Beyond T2 with three-electron density matrices: dioxirane (CH₂O₂) with C–H1 at 2.2 Å, (6e, 6o)

The model geometry is C2v, with these bond lengths in Å: each C–O 1.37; O1–O2 1.47; each C–H 1.09. Angle: H1–C–O1 117°. Dihedral: H1–C–O1–O2 about −109°. From there C–H1 is set to 2.2 Å, the pieces moving rigidly. H is the Coulomb Hamiltonian of 6 electrons in the 6 natural orbitals of a ¹A′ CASSCF/cc-pVDZ solution, with 9 inner orbitals (6 a′, 3 a″) kept full. This finite model is defined by its integrals in double precision, and its lower bounds say nothing about the continuum.

Orbitals (Cs labels; main atomic weights):
1 (a′): σ(C–O); O 2p 68%, C 2p 17%
2 (a″): σ(C–O); O 2p 64%, C 2p 34%
3 (a′): σ(C–H1); H1 1s 51%, C 2p 36%
4 (a′): σ*(C–H1); H1 1s 49%, C 2p 34%
5 (a″): σ*(C–O); C 2p 59%, O 2p 31%
6 (a′): σ*(C–O); C 2p 34%, O 2p 24%, C 2s 22%, non-valence 10%

The determinant Φ with occupations |222000⟩ lies at −188.4239 hartree. E is H's lowest singlet eigenvalue, in millihartree (mEh) from there, and −E will be called the correlation energy. How much of the gap that the two-electron conditions leave do the four three-electron conditions close, and which of them matter?

Energy bounds are rounded outwards (lower ones down, upper ones up). The gaps and percentages that follow come from the printed numbers.

⟨H⟩ is linear in the one- and two-electron density matrices (the moments), so its minimum under conditions that every state obeys is a lower bound, here certified in interval arithmetic. The minimizing moments are called the optimum. With annihilators a, occupations n = a†a and their total N, ⟨B†B⟩ ≥ 0 for any linear combination B of monomials aa (D), a†a† (Q) or a†a (G). For aaa (T1) or a†aa (T2), the three-electron terms cancel in ⟨B†B + BB†⟩ ≥ 0. The moments are spin-invariant, and obey the sum rules ⟨X(N − 6)⟩ = ⟨XS_z⟩ = 0 for X = 1 or a†a.

Full CI (95 ¹A′ functions) gives a state Ψ with the leading weights |222000⟩ 0.825, |220200⟩ 0.147, |112011⟩ 0.0088, |202020⟩ 0.0066, |022002⟩ 0.0022, |110211⟩ 0.0016. Ψ proves E ≤ −129.3075 and is numerically exact, so a lower bound's gap to that is its own slack. With two-electron moments alone:
conditions | E ≥ | gap | gap over −E | seconds
DQG | −133.31 | 4.0025 | 3.1% | 0.07
DQG+T1 | −130.237 | 0.9295 | 0.72% | 0.1
DQG+T1+T2 | −129.4022 | 0.0947 | 0.073% | 0.6

T1 and T2 each ask only that a sum of two squares be positive. With three-electron moments as further unknowns, each square can be held positive alone: ⟨B†B⟩ ≥ 0 for B of type aaa (D3) and a†a†a† (Q3), which add up to T1, and a†aa (E3) and a†a†a (F3), which add up to T2. The sum rules, now also with X = a†a†aa, tie the 20 electron triples to the 15 pairs. The unknowns grow from 204 to 1,579, and the new conditions are matrices of these sizes, by spatial symmetry.
operators | a′ | a″
D3, Q3, spin 1/2 | 36 | 34
D3, Q3, spin 3/2 | 8 | 12
E3, F3, spin 1/2 | 112 | 104
E3, F3, spin 3/2 | 44 | 46

Each line below adds some of them to DQG+T1+T2. An eigenvalue is the least value of a condition's mean square over B with coefficients of norm 1, and the last column has those below −10⁻⁵ of the conditions left out, at the optimum found. That optimum is uncertified. Its three-electron moments do not enter ⟨H⟩ and need not be unique, so one violated inequality can sometimes be mended at no cost, even where the whole condition cannot.
added | E ≥ | gap over −E | share of the DQG+T1+T2 gap closed | seconds | eigenvalues
D3 and Q3 | −129.4009 | 0.072% | 1.4% | 6.1 | E3 −0.0011, F3 −0.0010
E3 | −129.3189 | 0.0088% | 88% | 8.1 | Q3 −0.00011, F3 −0.00021
F3 | −129.3196 | 0.0094% | 87% | 7.8 | D3 −0.00016, E3 −0.00025
E3 and F3 | −129.3092 | 0.0013% | 98% | 10 | –
all four | −129.3091 | 0.0012% | 98% | 8.7 | –

With D3 and Q3, the optimum violates E3, for example on orbitals 2 [σ(C–O)], 3 [σ(C–H1)], 4 [σ*(C–H1)] and 5, 6 [σ*(C–O)]. Take B₁ = a†₄↑a₃↑a₂↑, B₂ = a†₃↓a₄↓a₂↑, B₃ = a†₂↓a₅↓a₅↑ and B₄ = a†₂↓a₆↓a₆↑.
rounded mean of | Ψ | optimum
B₁†B₁ = n₂↑n₃↑(1−n₄↑) = n₂↑n₃↑ − n₂↑n₃↑n₄↑ | 0.83302 | 0.83281
B₂†B₂ = n₂↑(1−n₃↓)n₄↓ | 0.14906 | 0.14913
B₃†B₃ = (1−n₂↓)n₅↑n₅↓ | 0.00804 | 0.00804
B₄†B₄ = (1−n₂↓)n₆↑n₆↓ | 0.00192 | 0.00187
B₁†B₂ = n₂↑a†₃↑a†₃↓a₄↓a₄↑ | −0.35188 | −0.35186
B₁†B₃ = a†₂↑a†₃↑a₄↑a†₂↓a₅↓a₅↑ = a†₂↑a†₂↓a†₃↑a₅↓a₅↑a₄↑ | −0.00153 | −0.00248
B₁†B₄ = a†₂↑a†₃↑a₄↑a†₂↓a₆↓a₆↑ = a†₂↑a†₂↓a†₃↑a₆↓a₆↑a₄↑ | −0.00040 | 0.00019
B₂†B₃ = a†₂↑a†₄↓a₃↓a†₂↓a₅↓a₅↑ = a†₂↑a†₂↓a†₄↓a₅↓a₅↑a₃↓ | 0.00071 | 0.00052
B₂†B₄ = a†₂↑a†₄↓a₃↓a†₂↓a₆↓a₆↑ = a†₂↑a†₂↓a†₄↓a₆↓a₆↑a₃↓ | 0.00017 | 0.00040
B₃†B₄ = (1−n₂↓)a†₅↑a†₅↓a₆↓a₆↑ | 0.00374 | 0.00376
For B = 3B₁ + 7B₂ + 4B₃ − 9B₄, the last column gives ⟨B†B⟩ = 9×0.83281 + 49×0.14913 + 16×0.00804 + 81×0.00187 − 42×0.35186 − 24×0.00248 − 54×0.00019 + 56×0.00052 − 126×0.00040 − 72×0.00376 = −0.05713, against 0.04026 in Ψ. T2 lets this pass, because the optimum's ⟨BB†⟩ is about 95, which makes up for it. Imposing this 4×4 block alone gains next to nothing.

With E3, the optimum violates F3, for example on orbitals 1, 2 [σ(C–O)], 3 [σ(C–H1)], 4 [σ*(C–H1)] and 6 [σ*(C–O)]. Take B₁ = a†₂↑a†₆↑a₁↓, B₂ = a†₁↑a†₄↑a₂↓, B₃ = a†₃↑a†₄↑a₂↓ and B₄ = a†₁↑a†₂↑a₆↓.
rounded mean of | Ψ | optimum
B₁†B₁ = n₁↓(1−n₂↑)(1−n₆↑) = n₁↓ − n₁↓n₂↑ − n₁↓n₆↑ + n₁↓n₂↑n₆↑ | 0.008760 | 0.008775
B₂†B₂ = (1−n₁↑)n₂↓(1−n₄↑) | 0.003749 | 0.003780
B₃†B₃ = n₂↓(1−n₃↑)(1−n₄↑) | 0.000164 | 0.000169
B₄†B₄ = (1−n₁↑)(1−n₂↑)n₆↓ | 0.000147 | 0.000149
B₁†B₂ = a†₁↓a₆↑a₂↑a†₁↑a†₄↑a₂↓ = a†₁↑a†₁↓a†₄↑a₆↑a₂↓a₂↑ | −0.000609 | −0.000604
B₁†B₃ = a†₁↓a₆↑a₂↑a†₃↑a†₄↑a₂↓ = −a†₁↓a†₃↑a†₄↑a₆↑a₂↓a₂↑ | −0.000024 | −0.000025
B₁†B₄ = (1−n₂↑)a†₁↑a†₁↓a₆↓a₆↑ | −0.001053 | −0.001056
B₂†B₃ = −n₂↓(1−n₄↑)a†₃↑a₁↑ | 0.000420 | 0.000435
B₂†B₄ = −(1−n₁↑)a†₂↑a†₂↓a₆↓a₄↑ | −0.000095 | −0.000092
B₃†B₄ = a†₂↓a₄↑a₃↑a†₁↑a†₂↑a₆↓ = a†₁↑a†₂↑a†₂↓a₆↓a₄↑a₃↑ | −0.000008 | 0.000038
For B = B₁ + B₂ − 4B₃ + 9B₄, the last column gives ⟨B†B⟩ = 0.008775 + 0.003780 + 16×0.000169 + 81×0.000149 − 2×0.000604 + 8×0.000025 − 18×0.001056 − 8×0.000435 − 18×0.000092 − 72×0.000038 = −0.000560, against 0.002566 in Ψ. T2 lets this pass, because the optimum's ⟨BB†⟩ is about 78, which makes up for it. Imposing this 4×4 block alone gains next to nothing.

The optima can be compared with Ψ. In this selection, n with no arrow counts both spins, and S is an orbital's spin.
rounded mean of | Ψ | all four | DQG+T1+T2 | DQG
n₁ | 1.979 | 1.979 | 1.979 | 1.978
n₂ | 1.967 | 1.967 | 1.967 | 1.962
n₃ | 1.695 | 1.695 | 1.695 | 1.694
n₄ | 0.306 | 0.306 | 0.306 | 0.307
n₅ | 0.032 | 0.032 | 0.032 | 0.037
n₆ | 0.021 | 0.021 | 0.021 | 0.021
a†₄↑a†₄↓a₃↓a₃↑ | −0.357 | −0.357 | −0.357 | −0.358
a†₅↑a†₅↓a₂↓a₂↑ | −0.088 | −0.088 | −0.088 | −0.098
a†₆↑a†₆↓a₁↓a₁↑ | −0.052 | −0.052 | −0.052 | −0.072
S₁·S₂ | −0.008 | −0.008 | −0.008 | −0.007
S₅·S₆ | −0.008 | −0.008 | −0.008 | −0.006

So −129.3091 ≤ E ≤ −129.3075. The three-electron conditions divide the gap by about 0.0947/0.0016 = 59, for 15 times the run time.